Closed-walk bounds for the Kitaev model on a bond-depleted kagome lattice, K = (3, 3, 3, 1)

Spins 1/2, with their three Pauli matrices Γ, sit on an infinite kagome lattice with 1/3 of its bonds removed. Its 2D cell has six sites (A1, A2, B1, B2, C1, C2), and C1(1,0) is C1 shifted by (1,0) cells. Each cell's eight bonds form four symmetry classes:
class 1, K₁ = 3: A1–B2, A2–B1 (making dimers)
class 2, K₂ = 3: B1–C1(1,0), B2–C2(−1,1) (making dimers)
class 3, K₃ = 3: A1–C1, A2–C2 (making dimers)
class 4, K₄ = 1: A1–B1, A2–B2(0,−1) (making dimers)
A site uses a different Γ for each of its bonds in H = Σ K ΓᵢΓⱼ. Bound the ground-state energy per site, e, without assuming a flux sector.

Bounds are rounded outwards (lower ones down, upper ones up), and any percentage after “over” down. Gaps come from the printed bounds.

Kitaev's mapping turns H into free Majorana fermions with conserved bond signs uᵢⱼ = −uⱼᵢ = ±1. For the best signs, e = −⟨|ε|⟩/2, averaged over the eigenvalues ε of Mᵢⱼ = iKuᵢⱼ. Row sums show |ε| ≤ 7. The moments μₙ = ⟨εⁿ⟩ count closed walks, and odd loops cancel against their reverses. Let w₁, w₂ be the mean product of iu around these loops, from −1 (π flux) to 1:
w₁: A1–B1–A2–B2(0,−1)–C2(−1,0)–A2(−1,0)–B1(−1,0)–C1, two octagons a cell
w₂: A1–B1–A2–C2–B2(1,−1)–A2(1,0)–B1(1,0)–A1(1,0)–B2(1,0)–C2(0,1)–A2(0,1)–B2, two dodecagons a cell
With ΣK² = 19 at A1, 19 at B1 and 18 at C1,
  μ₂ = 56/3
  μ₄ = 1604/3
  μ₆ = 51788/3
  μ₈ = 1774172/3 + 3888w₁
  μ₁₀ = 63027056/3 + 456840w₁
  μ₁₂ = 2295446420/3 + 34752888w₁ + 52488w₂

Cauchy–Schwarz gives e ≥ −√μ₂/2 ≥ −2.1603. An even polynomial that touches t = |ε| from above at 3 and 6 uses more:
  32076 + 6075t² − 108t⁴ + t⁶ − 26244t = (t − 3)²(t − 6)²(99 + 18t + t²) ≥ 0.
Averaging gives 26244⟨|ε|⟩ ≤ 314984/3 for any flux. So e ≥ −39373/19683 > −2.0004.

For a trial sector, take u = 1 along each bond as listed, but −1 on A2–B1, repeated in every cell. Then w₁ = −1 and w₂ = 1, and this sector has μ₄ = 1604/3 and μ₆ = 51788/3. Hölder's inequality gives e ≤ −√(μ₂³/μ₄)/2 ≤ −1.7439, and polynomials under |ε| of degree 8, 12, 16, 20 and 60 give −1.8786, −1.9125, −1.9260, −1.9341 and −1.9468. An uncertified band sum is −1.9477.

Any even polynomial above |ε| on [0, 7] bounds e from below once every loop is given its worst flux. A linear program picks one of each degree, and Sturm's theorem checks it. The last two columns describe the uncertified optimum, and like the gap they use the loop relations.
degree | loop types | e ≥ | with loop relations | relative gap to −1.9468 | touches at t | w₁, w₂
2 | 0 | −2.1603 | −2.1603 | 11% | 4.3 | –
4 | 0 | −2.0610 | −2.0610 | 5.9% | 3.5, 7.0 | –
6 | 0 | −1.9931 | −1.9931 | 2.4% | 2.4, 5.8 | –
8 | 1 | −1.9820 | −1.9820 | 1.8% | 2.2, 5.5, 7.0 | −1
10 | 1 | −1.9640 | −1.9640 | 0.88% | 1.6, 4.2, 6.0 | −0.95
12 | 2 | −1.9614 | −1.9611 | 0.73% | 1.5, 4.0, 5.9, 7.0 | −1, 1
14 | 4 | −1.9563 | −1.9563 | 0.49% | 1.3, 3.5, 5.1, 6.1 | −0.95, 1
16 | 7 | −1.9550 | −1.9548 | 0.41% | 1.2, 3.3, 4.8, 6.0, 7.0 | −1, 1
18 | 15 | −1.9531 | −1.9525 | 0.29% | 1.1, 2.8, 4.4, 5.7, 6.1 | −0.97, 1
20 | 30 | −1.9522 | −1.9519 | 0.26% | 1.0, 2.7, 4.2, 5.5, 6.1, 7.0 | −1, 1
Two loops of type 1 merge into one of type 2, whose sign is their product. That relation requires −2w₁ − w₂ ≤ 1. Without the relations, the optimum at degree 12 has w₁ = −1 and w₂ = −1, which makes the left side 3.

The best lower bound is the table's entry for degree 20 with loop relations, from a separate polynomial that isn't printed. So −1.9519 ≤ e ≤ −1.9468. At degree 20 with the loop relations, w₁ ≥ 0.15 would force e ≥ −1.9467, so over 42% of those octagons have π flux. The 0.0051 between the bounds is too wide for this energy argument to fix the sign of w₁ or w₂.